Charge transfer with four strictly correlated electrons on 7 sites of a square lattice

A finite lattice model has four electrons, at most one per site. The sites are A (0,0), B (0,1), C (0,2), D (2,0), E (2,1), F (2,2), G (2,3):

  A   D
  B   E
  C   F
      G

The gate-screened pair energy 200(1/r − 1/√(r² + 4)) is rounded to w = 111, 29, 23, 13, 11, 7 at squared distances r² = 1, 4, 5, 8, 9, 13. For 0 ≤ x ≤ 0.8 the mean occupations are ρ = A 0.6, B 0.2 + x, C 1 − x, D 0.3, E 0.5, F 0.7, G 0.7. A plan is a mixture of configurations (lists of occupied sites) with these means, and V(x) is the least mean repulsion of any plan.

The pair energies are
    B   C  D   E   F   G
A 111  29 29  23  13   7
B     111 23  29  23  13
C         13  23  29  23
D            111  29  11
E                111  29
F                    111

Lower bounds. For a potential u on the sites, let c be the least of repulsion minus summed u over the 35 configurations. Averaging over a plan gives V(x) ≥ c + Σ u_i ρ_i(x), a line of slope u_B − u_C. Each u below is optimal at the stated x, and a configuration that attains c is in brackets.
1. At x = 0, u = (0, 94, 100, 4, 98, 176, 82) has c = 228 − 374 = −146 (ACEF) and Σuρ = 349.6 − 6x, so V ≥ 203.6 − 6x.
2. At x = 0.8, u = (68, 166, 84, 0, 98, 164, 66) has c = 310 − 496 = −186 (ABEF) and Σuρ = 368 + 82x, so V ≥ 182 + 82x.
3. Lines 1 and 2 cross at x ≈ 0.25, where u = (68, 162, 96, 0, 94, 172, 78) has c = 278 − 480 = −202 (ABFG) and Σuρ = 391.2 + 66x, so V ≥ 189.2 + 66x.
4. Lines 2 and 3 cross at x = 0.45, where u = (68, 162, 84, 0, 94, 160, 66) has c = 212 − 390 = −178 (ABEG) and Σuρ = 362.4 + 78x, so V ≥ 184.4 + 78x.

Upper bounds. At both ends, and wherever the highest line changes, a plan attains it:
x = 0: 0.2 ACEF + 0.2 ACEG + 0.2 ACFG + 0.2 CDFG + 0.1 BCDF + 0.1 BCEG costs 0.2·228 + 0.2·134 + 0.2·212 + 0.2·216 + 0.1·228 + 0.1·228 = 203.6.
Lines 1 and 3, x = 14.4/72 = 0.2: 0.2 ACEF + 0.2 ACEG + 0.2 ACFG + 0.2 BDFG + 0.1 BCDF + 0.1 BCEG costs 0.2·228 + 0.2·134 + 0.2·212 + 0.2·210 + 0.1·228 + 0.1·228 = 202.4.
Lines 3 and 4, x = 4.8/12 = 0.4: 0.2 ABFG + 0.2 ACEF + 0.2 ACEG + 0.2 BDFG + 0.1 BCDF + 0.1 BCEG costs 0.2·278 + 0.2·228 + 0.2·134 + 0.2·210 + 0.1·228 + 0.1·228 = 215.6.
Lines 4 and 2, x = 2.4/4 = 0.6: 0.2 ABEG + 0.2 ABFG + 0.2 ACEF + 0.2 BDFG + 0.1 BCDF + 0.1 BCEG costs 0.2·212 + 0.2·278 + 0.2·228 + 0.2·210 + 0.1·228 + 0.1·228 = 231.2.
x = 0.8: 0.3 ABEG + 0.2 ABFG + 0.2 BDFG + 0.1 ABEF + 0.1 BCDF + 0.1 BCEF costs 0.3·212 + 0.2·278 + 0.2·210 + 0.1·310 + 0.1·228 + 0.1·326 = 247.6.
Mixing neighbouring plans attains it in between, so V is exact throughout. Its greatest sag below its end-to-end chord is 12.2, and relative to that the largest gap was 27% with 2 lines and 4.9% with 3.

At a kink two potentials are optimal, so their difference stops a combination of counts n from fluctuating:
x | slope | in every optimal plan
0.2 | −6 → 66 | n(AB) = 1
0.4 | 66 → 78 | n(CFG) = 2
0.6 | 78 → 82 | n(BEF) = 2
For any bias b between −6 and 66, V(x) − bx is least at x = 0.2.